Testing a local energy checked on a grid for a particle on the 3-sphere

(a) A particle on the unit 3-sphere has H = −∇² + V with V = −cos θ + 2 cos²θ + 10 cos³θ (ħ²/2m = 1), where θ is the angle from a pole. E₀ is its lowest energy. The ground state has no node, so work among functions of θ alone. Here ∇²ψ = ψ″ + 2ψ′ cot θ, with weight sin²θ. With c = cos θ ∈ [−1, 1], V = 10c³ + 2c² − c. Let C be the least value of Hξ/ξ at c = −1/2, 0 and 1/2, where ξ > 0 has −ξ′/ξ = 2c² sin θ. Prove or refute the claim E₀ ≥ C.
(b) As in (a), with V = −6 cos θ + 2 cos²θ + 10 cos³θ (which becomes 10c³ + 2c² − 6c) and −ξ′/ξ = (1/4 − 5c²/2) sin θ.
(c) As in (a), with V = −10 cos θ + 2 cos²θ + 10 cos³θ (which becomes 10c³ + 2c² − 10c) and −ξ′/ξ = (2/3 − 16c²/3) sin θ.

Bounds are rounded outwards (lower ones down, upper ones up), and in the proof C is rounded towards E₀. Gaps and percentages come from the rounded numbers as printed.

(a) The local energy is 10c³ + 2c² − c + (10c³ − 4c) − (4c⁴ − 4c⁶) = 4c⁶ − 4c⁴ + 20c³ + 2c² − 5c, with the values
  c = −1/2: 1/16 − 1/4 − 5/2 + 1/2 + 5/2 = 5/16
  c = 0: 0
  c = 1/2: 1/16 − 1/4 + 5/2 + 1/2 − 5/2 = 5/16
so C = 0. But as c → −1 it tends to 4 − 4 − 20 + 2 + 5 = −13, which is lower, so Barta's inequality with ξ does not give C.

Take ψ = 1 − c, so that ψ′ = sin θ. Averaging over the normalized measure, ⟨cⁿ⁺²⟩/⟨cⁿ⟩ = (n + 1)/(n + 4) and odd moments vanish, so ⟨c²⟩ = 1/4 and ⟨c⁴⟩ = 1/8. Then
  norm = ⟨c² − 2c + 1⟩ = 1/4 + 1 = 5/4
  kinetic = ⟨−c² + 1⟩ = −1/4 + 1 = 3/4
  potential = ⟨10c⁵ − 18c⁴ + 5c³ + 4c² − c⟩ = −9/4 + 1 = −5/4
and E₀ ≤ (3/4 − 5/4)/(5/4) = −2/5 = −0.4. That is less than C, so the claim is false.

A valid lower bound. For real W(θ), integrating ‖ψ′ + Wψ‖² by parts gives H = A†A + U, with A = d/dθ + W and U = V + div W − W², where div W = W′ + 2W cot θ. As A†A ≥ 0, E₀ ≥ inf U, and a number lies under U if the difference can be written with no negative term. With W = ac² sin θ, U = a²c⁶ − a²c⁴ + (5a + 10)c³ + 2c² − (2a + 1)c, and inf U is largest near a = −2.20. For W = −2c² sin θ,
  div W = 4c − 10c³ and W² = 4c⁴ − 4c⁶
  U = 4c⁶ − 4c⁴ + 2c² + 3c
  U + 9/5 = 4c⁶ − 4c⁴ + 2c² + 3c + 9/5 = (c + 4/5)²[4c²(c − 4/5)² + (28/25)(c − 4/5)² + 1122/625] + (399c/3125 + 601/3125) ≥ 0
so E₀ ≥ −9/5 = −1.8.

So −1.80 ≤ E₀ ≤ −0.40, a gap of 22% of the zero-point energy (6.37). Numerically (uncertified) E₀ ≈ −0.633. On the same scale the lower bound misses it by 18%, and the upper by 3.7%. C = 0 lies above the numerical E₀ by 9.9% of that scale.

(b) The local energy is 10c³ + 2c² − 6c + (23c/4 − 25c³/2) − (−25c⁶/4 + 15c⁴/2 − 21c²/16 + 1/16) = 25c⁶/4 − 15c⁴/2 − 5c³/2 + 53c²/16 − c/4 − 1/16, with the values
  c = −1/2: 25/256 − 15/32 + 5/16 + 53/64 + 1/8 − 1/16 = 213/256
  c = 0: −1/16
  c = 1/2: 25/256 − 15/32 − 5/16 + 53/64 − 1/8 − 1/16 = −11/256
so C = −1/16 < −0.06. But as c → 1 it tends to 25/4 − 15/2 − 5/2 + 53/16 − 1/4 − 1/16 = −3/4, which is lower, so Barta's inequality with ξ does not give C.

With W = (kc² + bc + a) sin θ, U = k²c⁶ + 2bkc⁵ + (2ak + b² − k²)c⁴ + (2ab − 2bk + 5k + 10)c³ + (a² − 2ak − b² + 4b + 2)c² + (−2ab + 3a − 2k − 6)c − a² − b, and inf U is largest near a = 0.567, b = −0.485 and k = −1.77. For W = (−15c²/8 − 7c/16 + 9/16) sin θ,
  div W = −75c³/8 − 7c²/4 + 87c/16 + 7/16 and W² = −225c⁶/64 − 105c⁵/64 + 1391c⁴/256 + 273c³/128 − 143c²/64 − 63c/128 + 81/256
  U = 225c⁶/64 + 105c⁵/64 − 1391c⁴/256 − 193c³/128 + 159c²/64 − 9c/128 + 31/256
  U − 1/12 = (243/7424)(c − 29/27)² + (225/64)c²(c² + 7c/30 − 4/5)² + c²(1497/7424 − 25c/128) ≥ 0
so E₀ ≥ 1/12 > 0.08. That exceeds C, so the claim is true here.

Upper bound. The mean energy of any trial state is at least E₀. Take ψ = 1 + c/2, so that ψ′ = −(1/2) sin θ. Averaging over the normalized measure, ⟨cⁿ⁺²⟩/⟨cⁿ⟩ = (n + 1)/(n + 4) and odd moments vanish, so ⟨c²⟩ = 1/4 and ⟨c⁴⟩ = 1/8. Then
  norm = ⟨c²/4 + c + 1⟩ = 1/16 + 1 = 17/16
  kinetic = ⟨−c²/4 + 1/4⟩ = −1/16 + 1/4 = 3/16
  potential = ⟨5c⁵/2 + 21c⁴/2 + 21c³/2 − 4c² − 6c⟩ = 21/16 − 1 = 5/16
and E₀ ≤ (3/16 + 5/16)/(17/16) = 8/17 < 0.48.

So 0.08 ≤ E₀ ≤ 0.48, a gap of 17% of the zero-point energy (2.29). Numerically (uncertified) E₀ ≈ 0.286. On the same scale the lower bound misses it by 9.0%, and the upper by 8.5%. C ≈ −0.063 lies below the numerical E₀ by 15% of that scale.

(c) The local energy is 10c³ + 2c² − 10c + (38c/3 − 80c³/3) − (−256c⁶/9 + 320c⁴/9 − 68c²/9 + 4/9) = 256c⁶/9 − 320c⁴/9 − 50c³/3 + 86c²/9 + 8c/3 − 4/9, with the values
  c = −1/2: 4/9 − 20/9 + 25/12 + 43/18 − 4/3 − 4/9 = 11/12
  c = 0: −4/9
  c = 1/2: 4/9 − 20/9 − 25/12 + 43/18 + 4/3 − 4/9 = −7/12
so C = −7/12 > −0.59. But as c → 1 it tends to 256/9 − 320/9 − 50/3 + 86/9 + 8/3 − 4/9 = −12, which is lower, so Barta's inequality with ξ does not give C.

Take ψ = 1 + c, so that ψ′ = −sin θ. Averaging over the normalized measure, ⟨cⁿ⁺²⟩/⟨cⁿ⟩ = (n + 1)/(n + 4) and odd moments vanish, so ⟨c²⟩ = 1/4 and ⟨c⁴⟩ = 1/8. Then
  norm = ⟨c² + 2c + 1⟩ = 1/4 + 1 = 5/4
  kinetic = ⟨−c² + 1⟩ = −1/4 + 1 = 3/4
  potential = ⟨10c⁵ + 22c⁴ + 4c³ − 18c² − 10c⟩ = 11/4 − 9/2 = −7/4
and E₀ ≤ (3/4 − 7/4)/(5/4) = −4/5 = −0.8. That is less than C, so the claim is false.

A valid lower bound. With W = (bc² + a) sin θ, U = b²c⁶ + (2ab − b²)c⁴ + (5b + 10)c³ + (a² − 2ab + 2)c² + (3a − 2b − 10)c − a², and inf U is largest near a = 0.973 and b = −2.03. For W = (1 − 2c²) sin θ,
  div W = 7c − 10c³ and W² = −4c⁶ + 8c⁴ − 5c² + 1
  U = 4c⁶ − 8c⁴ + 7c² − 3c − 1
  U + 43/32 = 4c⁶ − 8c⁴ + 7c² − 3c + 11/32 = (c − 1/4)²[(c − 7/8)²[4(c + 9/8)² + 3/8] + (1305/1024 − 9c/8)] + (9/64)(c − 1/6)² ≥ 0
so E₀ ≥ −43/32 > −1.35.

So −1.35 ≤ E₀ ≤ −0.80, a gap of 24% of the zero-point energy (2.33). Numerically (uncertified) E₀ ≈ −0.926. On the same scale the lower bound misses it by 18%, and the upper by 5.4%. C ≈ −0.583 lies above the numerical E₀ by 15% of that scale.